26 particles with the Coulomb repulsion 1/r in a periodic 2D cell

26 identical classical particles lie in a periodic cell of area 26, which is a rhombus with cos γ = 1/4. They and their images interact by v(r) = 1/r, in a uniform neutralizing background. Enclose e₀, the least value of the energy per particle e.

Bounds, including those on the frustration, are rounded outwards (lower ones down, upper ones up) after allowing for numerical error, which can move even a round value. Gaps come from the printed bounds.

The edges are 5.182, 5.182, and the wave exp(2πik·x) with indices (n₁ n₂) has k² = q/50.349, where q = 2n₁² + 2n₂² − n₁n₂. Take Ewald's split v = s + w with s = erfc(√π r)/r, and let a hat denote the Fourier transform. Then e = b + ½ Σ s(r) + ½ Σ m ŵ(k). The first sum is over a particle's partners and images, averaged over particles, and the second over k ≠ 0, with m = |Σ exp(2πik·x)|²/676. The constant is b = [−ŝ(0) − w(0)]/2 = −2. Both sums are nonnegative, so e₀ ≥ −2.0001.

A Bravais lattice fits if its reciprocal basis has integer indices with determinant ±26. The best found are:
basis | q | first three r (partners) | ½ Σ s | ½ Σ m ŵ | e, at most
(4 −2) (5 4) | 48, 62 | 0.976 (2), 1.11 (2), 1.162 (2) | 0.0227 | 0.0227 | −1.9546
(1 5) (5 −1) | 47, 57 | 0.966 (2), 1.064 (2), 1.261 (2) | 0.0245 | 0.0245 | −1.9510
(2 −4) (5 3) | 48, 53 | 0.976 (2), 1.026 (2), 1.374 (2) | 0.0252 | 0.0252 | −1.9496
(3 4) (5 −2) | 38, 68 | 0.869 (2), 1.162 (2), 1.352 (2) | 0.0376 | 0.0376 | −1.9248
None of 304 numerical descents beats the first.

Following Delsarte and Yudin, move a function g(x) = Σ g_k cos(2πk·x)/26 from the first sum to the second. Both stay nonnegative if g lies below s summed over images and g_k ≥ −ŵ(k), and the bound rises by [g₀ − g(0)]/2. Linear programs find g, and Taylor bounds on boxes prove the inequality. Gaps are relative to the 0.0454 between b and the upper bound. Unused waves have g_k = 0, so their ½ Σ m ŵ is dropped, which is listed for the best trial on the same scale. The relaxed (dual) optimum can give an unused wave an impossible m ≤ −0.002, and the first with k² < 5.5 is named.
q up to | waves | lower bound | gap | dropped | violated | seconds
12 | 22 | −1.9969 | 93% | 50% | m(3 1) = −0.21 | 0.1
32 | 58 | −1.9833 | 63% | 50% | m(4 −1) = −0.30 | 0.3
53 | 90 | −1.9773 | 50% | 18% | m(5 −2) = −0.033 | 0.4
108 | 180 | −1.9598 | 11% | under 0.1% | m(7 5) = −0.12 | 0.4
167 | 272 | −1.9593 | 10% | under 0.1% | m(8 −3) = −0.0047 | 1.2
248 | 412 | −1.9592 | 10% | under 0.1% | m(11 −1) = −0.10 | 1.2
So −1.9592 ≤ e₀ ≤ −1.9546.

Some waves of the best certificate, with m averaged over those related by symmetry (uncertified; 0 means zero within the solvers' tolerance):
indices | number | q | k | ŵ | ŵ + g_k | m, relaxed | m, trial
(1 0) | 4 | 2 | 0.199 | 3.10 | 3.13 | 0 | 0
(1 1) | 2 | 3 | 0.244 | 2.21 | 2.24 | 0 | 0
(1 −1) | 2 | 5 | 0.315 | 1.36 | 1.38 | 0 | 0
(4 −1) | 4 | 38 | 0.869 | 0.0339 | 0.0142 | 0 | 0
(4 3) | 4 | 38 | 0.869 | 0.0339 | 0.0141 | 0 | 0
(3 −3) | 2 | 45 | 0.945 | 0.0188 | 0.0025 | 0 | 0
(5 1) | 4 | 47 | 0.966 | 0.0160 | 0.00047 | 0 | 0
(4 −2) | 4 | 48 | 0.976 | 0.0147 | 0.0012 | 0 | 0.50
(4 4) | 2 | 48 | 0.976 | 0.0147 | 0.00073 | 0 | 0
(5 2) | 4 | 48 | 0.976 | 0.0147 | 0 | 0.0014 | 0
(5 0) | 4 | 50 | 0.997 | 0.0125 | 0 | 0.18 | 0
(5 3) | 4 | 53 | 1.026 | 0.00986 | 0 | 0.21 | 0
(5 −1) | 4 | 57 | 1.064 | 0.00719 | 0 | 0.39 | 0
(4 −3) | 4 | 62 | 1.110 | 0.00487 | 0 | 0.13 | 0
(5 4) | 4 | 62 | 1.110 | 0.00487 | 0 | 0.30 | 0.50
(5 −2) | 4 | 68 | 1.162 | 0.00308 | 0 | 0.11 | 0
(6 1) | 4 | 68 | 1.162 | 0.00308 | 0 | 0.19 | 0.50
(6 2) | 4 | 68 | 1.162 | 0.00308 | 0 | 0.014 | 0
(6 0) | 4 | 72 | 1.196 | 0.00228 | 0.00016 | 0 | 0
(6 3) | 4 | 72 | 1.196 | 0.00228 | 0.00058 | 0 | 0
Over all waves, and from unrounded values, the trial's ½ Σ (ŵ + g_k) m is 29% of the gap, with 26% from (4 −2), and its pairs' s − g is the rest.

The infinite triangular crystal has e = −1.96052. This cell provably frustrates it, by between 0.0013 and 0.0060 per particle.